Enclosing the natural occupation numbers of allyl chloride

Allyl chloride, C₃H₅Cl, has the SMILES C=CCCl, whose order numbers its heavy atoms. The conformer taken has these (x, y, z) in Å: C1 (−0.24, −0.44, −1.34), C2 (0.46, −0.23, −0.22), C3 (−0.05, 0.54, 0.95), Cl4 (−0.07, −0.50, 2.42), H on C1 (0.18, −0.98, −2.18), H on C1 (−1.26, −0.07, −1.45), H on C2 (1.48, −0.61, −0.13), H on C3 (0.58, 1.40, 1.18), H on C3 (−1.07, 0.89, 0.78). Ĥ is the Coulomb Hamiltonian of 8 electrons (32 more are frozen) in 7 orbitals: 17a² 18a² 19a² 20a² of Hartree–Fock (RHF) in cc-pVDZ, and the span of their 3 most occupied MP2 natural virtuals. Its rounded integrals define a finite-basis problem, not the continuum one. Energies are in mEh, with totals counted from E(RHF) = −576.003 Eh. The Fock levels are 17a −521 (41% on H), 18a −436 (84% on Cl4), 19a −431 (88% on Cl4), 20a −377 (47% on C1), 21a 245 (50% on C1), 22a 978 and 23a 991. Percentages are uncertified weights of orbitals on atoms (all H together) and, below, of vectors in excitations i → a of the RHF determinant (only the largest are listed).

ψ is the lowest of 490 ¹A states (in C₁), and n₁ ≥ … ≥ n₇ are the eigenvalues of its spin-summed one-electron density matrix. Given sharp floors L under its energy and β under the next level, bound them from the energies E and occupations of trial states φ: configuration interaction truncated by excitation rank. Bounds are rounded outwards. Widths are taken from the printed bounds; other table entries, intermediate steps and diagnostics use unrounded values.

As an exception, sums of occupations come from their rounded bounds. The margin (±) from Weyl's inequality is rounded up.

The second ¹A level (75% 17a → 21a), rounded down, is β = 393. A verified Cholesky factorization of Ĥ − β plus a rank-one term proves that only ψ lies below it (this step needs the whole matrix, and is not timed below). A converged Temple bound gives L ≈ −45.2324. By Eckart, the angle between φ and ψ has sin²θ ≤ (E − L)/(β − L). Half of any orbital's occupation is a probability, sin²α, and no measurement separates two states by more than their angle, so α moves by at most θ. By min–max this holds for each n_k.

CISD lies 1.0137 above L, so θ ≤ arcsin √(1.0137/438.232) ≈ 0.04812. Its n₅ = 0.0619 has α = 0.1768, so ψ's lies between 2 sin²(0.1768 − θ) and 2 sin²(0.1768 + θ), in [0.032, 0.100]. Its n₄ = 1.9383 has α = 1.3942, so ψ's lies between 2 sin²(1.3942 − θ) and 2 sin²(1.3942 + θ), in [1.900, 1.968]. Weyl's inequality with the trace distance gives only n₅ = 0.0619 ± 0.0962, which does not even prove it positive. The last column divides by the uncertified true n₅ = 0.0662.
φ | dimension | ms to find φ | E − L | θ ≤ | true θ (uncertified) | n₄ of φ | of ψ | n₅ of φ | of ψ | width/n₅
RHF | 1 | <0.1 | 45.2 | 0.328 | 0.21 | 2 | [1.793, 2] | 0 | [0, 0.207] | 3.1
CISD | 91 | 0.9 | 1.01 | 0.0482 | 0.019 | 1.9383 | [1.900, 1.968] | 0.0619 | [0.032, 0.100] | 1.0
CISDT | 255 | 5 | 1.01 | 0.0480 | 0.019 | 1.9383 | [1.900, 1.968] | 0.0619 | [0.033, 0.100] | 1.0
CISDTQ | 420 | 13 | 0.00424 | 0.00311 | 0.00093 | 1.9340 | [1.9317, 1.9362] | 0.0662 | [0.0639, 0.0685] | 0.069
CISDTQ5 | 480 | 18 | 0.00419 | 0.00310 | 0.00092 | 1.9340 | [1.9317, 1.9362] | 0.0662 | [0.0639, 0.0685] | 0.069

With CISDTQ5's θ ≤ 0.00310:
occupation | φ's natural orbital | in φ | α | in ψ
n₁ | 94% 17a | 1.9998 | 1.5615 | [1.99969, 1.99993]
n₂ | 99% 19a | 1.9913 | 1.5050 | [1.9905, 1.9922]
n₃ | 91% 18a | 1.9901 | 1.5002 | [1.9891, 1.9910]
n₄ | 97% 20a | 1.9340 | 1.3881 | [1.9317, 1.9362]
n₅ | 100% 21a | 0.0662 | 0.1829 | [0.0639, 0.0685]
n₆ | 99% 22a | 0.0094 | 0.0686 | [0.0085, 0.0103]
n₇ | 99% 23a | 0.0093 | 0.0681 | [0.0084, 0.0102]

The weak occupations, from n₅ on, add up to [0.0808, 0.0890], while 8 less the others gives [0.0806, 0.0891]. Between 0.02 and 1.98, a common rule for choosing active orbitals, lie n₄ to n₅, and provably no others. Lowering L by 0.1 would widen n₅ to [0.055, 0.078], by 1 to [0.036, 0.105] and by 10 to [0.002, 0.214].